Two-electron density-matrix bounds for quartet IrH⁺ at 1.9 Å, (9e, 7o)

The bond is stretched from 1.56 to 1.9 Å. H is the Coulomb Hamiltonian of 9 electrons in the 7 natural orbitals of a ⁴A₂ CASSCF/def2-SVP (core potential on Ir) solution, with 4 inner orbitals (2 a₁, 1 b₁, 1 b₂) kept full. This finite model is defined by its integrals in double precision, and its lower bounds say nothing about the continuum.

Orbitals (C2v labels; main atomic weights):
1 (a₁): σ; H 1s 50%, Ir 5d 30%
2 (b₁), 3 (b₂): Ir 5dπ
4 (a₁), 5 (a₂): Ir 5dδ
6 (a₁): σ on Ir; Ir 5d 59%, Ir 6s 35%
7 (a₁): σ*; H 1s 44%, Ir 6s 42%

The determinant Φ with occupations |2221110⟩ and unpaired spins up lies at −103.6934 hartree. E is H's lowest quartet eigenvalue, in millihartree (mEh) from there, and −E will be called the correlation energy. How closely does each positivity condition bound E, and what does it forbid?

Energy bounds are rounded outwards (lower ones down, upper ones up). The gaps and percentages that follow come from the printed numbers, and are rounded down where marked ≥.

⟨H⟩ is linear in the one- and two-electron density matrices (the moments), so its minimum under conditions that every state obeys is a lower bound, here certified in interval arithmetic. The minimizing moments are called the optimum. With annihilators a, occupations n = a†a and their total N, ⟨B†B⟩ ≥ 0 for any linear combination B of monomials aa (D), a†a† (Q) or a†a (G). For aaa (T1) or a†aa (T2), the three-electron terms cancel in ⟨B†B + BB†⟩ ≥ 0. With S_z = S = 3/2, the sum rules are ⟨X(N↑ − 6)⟩ = ⟨X(N↓ − 3)⟩ = ⟨XS₊⟩ = 0 for X = 1 or a†a. They fix 15 ↑↑, 18 ↑↓ and 3 ↓↓ electron pairs, and 0, 4 and 6 hole pairs. The 513 distinct moments fill blocks of these sizes.
operators | A₁ | A₂ | B₁ | B₂
D, Q, ΔS_z = 0 | 19 | 10 | 10 | 10
D, Q, ΔS_z = ±1 | 6 | 5 | 5 | 5
G, ΔS_z = 0 | 38 | 20 | 20 | 20
G, ΔS_z = ±1 | 19 | 10 | 10 | 10
T1, ΔS_z = ±1/2 | 39 | 36 | 36 | 36
T1, ΔS_z = ±3/2 | 5 | 10 | 10 | 10
T2, ΔS_z = ±1/2 | 145 | 115 | 115 | 115
T2, ΔS_z = ±3/2 | 39 | 36 | 36 | 36

H couples Φ by V = 23 mEh to a function with occupations |2112210⟩ that lies Δ = 50 above it, so those two alone reach about Δ/2 − √(V² + Δ²/4) = −9.0. Full CI (60 ⁴A₂ functions) gives a state Ψ with the leading weights |2221110⟩ 0.799, |2112210⟩ 0.130, |0221112⟩ 0.038, |1221111⟩ 0.014, |0112212⟩ 0.0058, |0221121⟩ 0.0051 and occupations 1.882, 1.857, 1.857, 1.142, 1.142, 1.006, 0.114. Another quartet lies only about 4.3 mEh higher, so an optimum may resemble a mixture of states more than Ψ. Ψ proves E ≤ −48.3278 and is numerically exact, so a lower bound's gap to that is its own slack. Among cheaper upper bounds, CISD (28 functions) gives −44.1 and CISDT (54 functions) gives −44.8, with excitations counted by orbital occupations.

In the ladder, Pauli caps each spin orbital at one electron. An eigenvalue is the least value of a condition's mean square over B with coefficients of norm 1, and the last column has those below −10⁻⁵ of the next two conditions, at each optimum.
conditions | E ≥ | gap | gap over −E | seconds | eigenvalues
D | −2018 | 1969.6722 | 4076% | 0.1 | Q −3.5, G −12
D+Pauli | −1162 | 1113.6722 | 2304% | 0.1 | Q −1.0, G −5.3
DQ | −68.9 | 20.5722 | 43% | 0.1 | G −0.17, T1 −0.16
DG | −54.31 | 5.9822 | 12% | 0.2 | Q −0.028, T1 −0.034
DQG | −50.76 | 2.4322 | 5.0% | 0.2 | T1 −0.028, T2 −0.040
DQG+T1 | −48.594 | 0.2662 | 0.55% | 0.4 | T2 −0.0025
DQG+T2 | −48.3597 | 0.0319 | 0.066% | 2.4 | T1 −0.00005
DQG+T1+T2 | −48.3564 | 0.0286 | 0.059% | 2.9 | –

D alone lets orbital 1 [σ] hold 3.81 electrons, and Pauli closes 43% of the D gap.

The D+Pauli optimum violates Q, for example on orbitals 1 [σ] and 2 [Ir 5dπ]. For B = a†₁↓a†₂↑, B†B = (1−n₁↓)(1−n₂↑) = 1 − n₁↓ − n₂↑ + n₁↓n₂↑ has the mean 0.001 in Ψ, but −0.883 in that optimum. In all, Q closes 98% of the D+Pauli gap. Imposing this inequality alone gives E ≥ −1156, or 0.5% of the gain from Q. All of Q on these 2 orbitals gives E ≥ −1099, or 5.8% of that gain.

The DQ optimum violates G, for example on orbital 1 [σ]. For B = a†₁↑a₁↓, B†B = (1−n₁↑)n₁↓ = n₁↓ − n₁↑n₁↓ has the mean 0.005 in Ψ, but −0.042 in that optimum. In all, G closes 88% of the DQ gap. Imposing this inequality alone gives E ≥ −64.57, or 24% of the gain from G.

The DG optimum violates Q, for example on orbitals 1 [σ], 2 [Ir 5dπ] and 7 [σ*]. Take B₁ = a†₇↑a†₇↓, B₂ = a†₁↑a†₁↓ and B₃ = a†₂↑a†₂↓.
rounded mean of | Ψ | DG
B₁†B₁ = (1−n₇↑)(1−n₇↓) = 1 − n₇↑ − n₇↓ + n₇↑n₇↓ | 0.930 | 0.905
B₂†B₂ = (1−n₁↑)(1−n₁↓) = 1 − n₁↑ − n₁↓ + n₁↑n₁↓ | 0.050 | 0.049
B₃†B₃ = (1−n₂↑)(1−n₂↓) = 1 − n₂↑ − n₂↓ + n₂↑n₂↓ | 0.000 | 0.002
B₁†B₂ = a₇↓a₇↑a†₁↑a†₁↓ = a†₁↑a†₁↓a₇↓a₇↑ | −0.201 | −0.203
B₁†B₃ = a₇↓a₇↑a†₂↑a†₂↓ = a†₂↑a†₂↓a₇↓a₇↑ | −0.010 | −0.045
B₂†B₃ = a₁↓a₁↑a†₂↑a†₂↓ = a†₂↑a†₂↓a₁↓a₁↑ | 0.002 | −0.005
For B = B₁ + 3B₂ + 3B₃, the last column gives ⟨B†B⟩ = 0.905 + 9×0.049 + 9×0.002 − 6×0.203 − 6×0.045 − 18×0.005 = −0.214, against 0.150 in Ψ. In all, Q closes 59% of the DG gap. Imposing this 3×3 block alone gives E ≥ −54.12, or 5.4% of the gain from Q. All of Q on these 3 orbitals gives E ≥ −53.50, or 23% of that gain.

The DQG optimum violates T1, for example on orbitals 3 [Ir 5dπ] and 4, 5 [Ir 5dδ]. For B = a₅↓a₄↓a₃↓ (braces are anticommutators), {B†, B} = n₃↓n₄↓n₅↓ + (1−n₃↓)(1−n₄↓)(1−n₅↓) = 1 − n₃↓ − n₄↓ − n₅↓ + n₃↓n₄↓ + n₃↓n₅↓ + n₄↓n₅↓ has the mean 0.001 in Ψ, but −0.010 in that optimum. In all, T1 closes 89% of the DQG gap. Imposing this inequality alone gives E ≥ −50.72, or 1.8% of the gain from T1. All of T1 on these 3 orbitals gives E ≥ −50.72, or 1.8% of that gain.

The DQG optimum violates T2, for example on orbitals 1 [σ], 4 [Ir 5dδ], 6 [σ on Ir] and 7 [σ*]. Take B₁ = a†₄↓a₆↓a₁↑ and B₂ = a†₄↓a₇↓a₁↑.
rounded mean of | Ψ | DQG
{B₁†, B₁} = n₁↑(1−n₄↓)n₆↓ + (1−n₁↑)n₄↓(1−n₆↓) = n₄↓ − n₁↑n₄↓ + n₁↑n₆↓ − n₄↓n₆↓ | 0.010 | 0.016
{B₂†, B₂} = n₁↑(1−n₄↓)n₇↓ + (1−n₁↑)n₄↓(1−n₇↓) | 0.007 | −0.001
{B₁†, B₂} = [n₁↑(1−n₄↓) − (1−n₁↑)n₄↓]a†₆↓a₇↓ = (n₁↑ − n₄↓)a†₆↓a₇↓ | −0.003 | −0.008
The last column's −0.001 for B₂ is already impossible, and the cross term makes it worse. For B = B₁ + 2B₂, ⟨B†B + BB†⟩ = 0.016 − 4×0.001 − 4×0.008 = −0.020, against 0.026 in Ψ. In all, T2 closes 99% of the DQG gap. Imposing this 2×2 block alone gains next to nothing. All of T2 on these 4 orbitals gives E ≥ −50.55, or 8.7% of the gain from T2.

T2 closes 89% of the DQG+T1 gap. Its eigenvalue −0.0025 at that optimum belongs to B = 0.46 n₄↓a₃↓ + 0.46 n₅↓a₃↓ + 0.43 a†₂↓a₅↓a₄↓ − 0.33 n₂↓a₃↓ − 0.14 n₁↑a₃↓ + …

The optima's moments, here and above, are uncertified. In this selection, n with no arrow counts both spins, and S is an orbital's spin.
rounded mean of | Ψ | DQG+T1+T2 | DQG+T1 | DQG | DQ
n₁ | 1.882 | 1.882 | 1.881 | 1.869 | 1.816
n₂, n₃ | 1.857 | 1.855 | 1.854 | 1.782 | 1.617
n₄, n₅ | 1.142 | 1.144 | 1.144 | 1.212 | 1.323
n₆ | 1.006 | 1.006 | 1.008 | 1.017 | 1.132
n₇ | 0.114 | 0.115 | 0.116 | 0.127 | 0.172
a†₇↑a†₇↓a₁↓a₁↑ | −0.201 | −0.201 | −0.201 | −0.205 | −0.253
a†₇↑a†₇↓a₂↓a₂↑ | −0.010 | −0.011 | −0.012 | −0.014 | −0.028
S₄·S₅ | 0.214 | 0.213 | 0.213 | 0.175 | 0.123
S₄·S₆ | 0.213 | 0.212 | 0.212 | 0.194 | 0.156

So −48.3564 ≤ E ≤ −48.3278. CISD provably holds at least 44.1/50.76 ≥ 86.8% of the correlation energy by DQG, and 44.1/48.3564 ≥ 91.1% by DQG+T1+T2.